Barta's bound for the XY model on an 11-site fragment of the triangular lattice

For 11 spins 1/2, H = Σ (−SᵢˣSⱼˣ − SᵢʸSⱼʸ) over 14 bonds: 1–3, 2–4, 2–5, 3–4, 3–6, 4–5, 4–6, 6–7, 6–8, 7–8, 7–10, 8–9, 8–11, 9–11. Bound the lowest energy E with total Sᶻ = 1/2, and the step from E to the lowest energy with Sᶻ = 3/2.

Bounds are rounded outwards (lower ones down, upper ones up) unless marked “about”, and the stars' minima are rounded down. Errors and the step's range come from the printed bounds.

Every exchange element is −1/2, though the graph has odd loops, so E ≥ min Hψ/ψ for any ψ > 0 on the 462 configurations with 5 spins down. If a counts antiparallel bonds, ψ = 1 has Hψ/ψ = −0.5a. As a is at most 10 and averages 14×2×5×6/(11×10) = 84/11, −5 ≤ E ≤ −3.818.

Take ψ = tᵃ with t = 1.14. Exchanging an antiparallel bond's spins adds −½t^(the change in a) to the diagonal energy. The worst configuration at each a:
a | configurations | down spins of the worst | Hψ/ψ
10 | 65 | {1,2,6,7,9} | −½(6 + 2t⁻¹ + 2t⁻²) ≥ −4.647
9 | 98 | {2,4,6,7,9} | −½(2t + 5 + t⁻¹ + t⁻²) ≥ −4.464
8 | 93 | {1,2,6,7,8} | −½(4t² + t + 3) ≥ −4.670
7 | 90 | {2,4,6,7,8} | −½(t³ + 3t² + t + 2) ≥ −4.261
6 | 65 | {3,4,6,7,8} | −½(6t²) ≥ −3.899
5 | 34 | {1,3,6,7,8} | −½(t⁴ + t³ + 3t²) ≥ −3.535
4 | 13 | {2,4,5,9,11} | −½(t⁴ + t³ + 2t²) ≥ −2.885
3 | 2 | {2…6} | −½(t⁴ + t³ + t²) ≥ −2.236
2 | 2 | {1…5} | −½(t⁴ + t³) ≥ −1.586
So E ≥ −4.670. Raising t worsens the row a = 8, and lowering it a = 10. Numerically, those values of a hold 19% and 40% of the true state's weight.

For comparison, a star of d bonds with Sᶻ = m has its lowest level at −Δ/4 − ½√((d+1)²/4 + (Δ² − 1)m²) if |m| ≤ (d − 1)/2, where Δ = 0 is the zz coupling. Its polarized states, at Δd/4, lie higher. H is half the sum of the stars of 1, 2, 3 and 4 bonds around every site, with the minima −2/4, −½√(1.5² − 1×0.5²), −4/4 and −½√(2.5² − 1×0.5²), so E ≥ ½(−2×0.5 − 4×0.708 − 2×1 − 3×1.225) = −4.7535.

The eigenvector certifies −4.23438 ≤ E ≤ −4.23437. Barta's and Rayleigh's bounds, each optimized, with parameters counted after symmetry and errors relative to that upper end:
  tᵃ (1 parameter): −4.654 (9.9%) and −4.135 (2.3%)
  a factor per bond and site (10 parameters): −4.432 (4.7%) and −4.214 (0.48%)
  + pairs at distance 2 (16 parameters): −4.286 (1.2%) and −4.2289 (0.13%)
  + all pairs (20 parameters): −4.267 (0.77%) and −4.23379 (0.014%)
Rayleigh's best t is about 1.285, and at its unrounded value Barta's bound is about −5.4.

With 4 spins down, such functions give [−4.045, −3.99628]. So by them alone the step lies between −4.045 + 4.23379 = 0.18879 and −3.99628 + 4.267 = 0.27072. That sector's eigenvector certifies [−3.99702, −3.99701], and the two eigenvectors narrow the difference to [0.23735, 0.23737].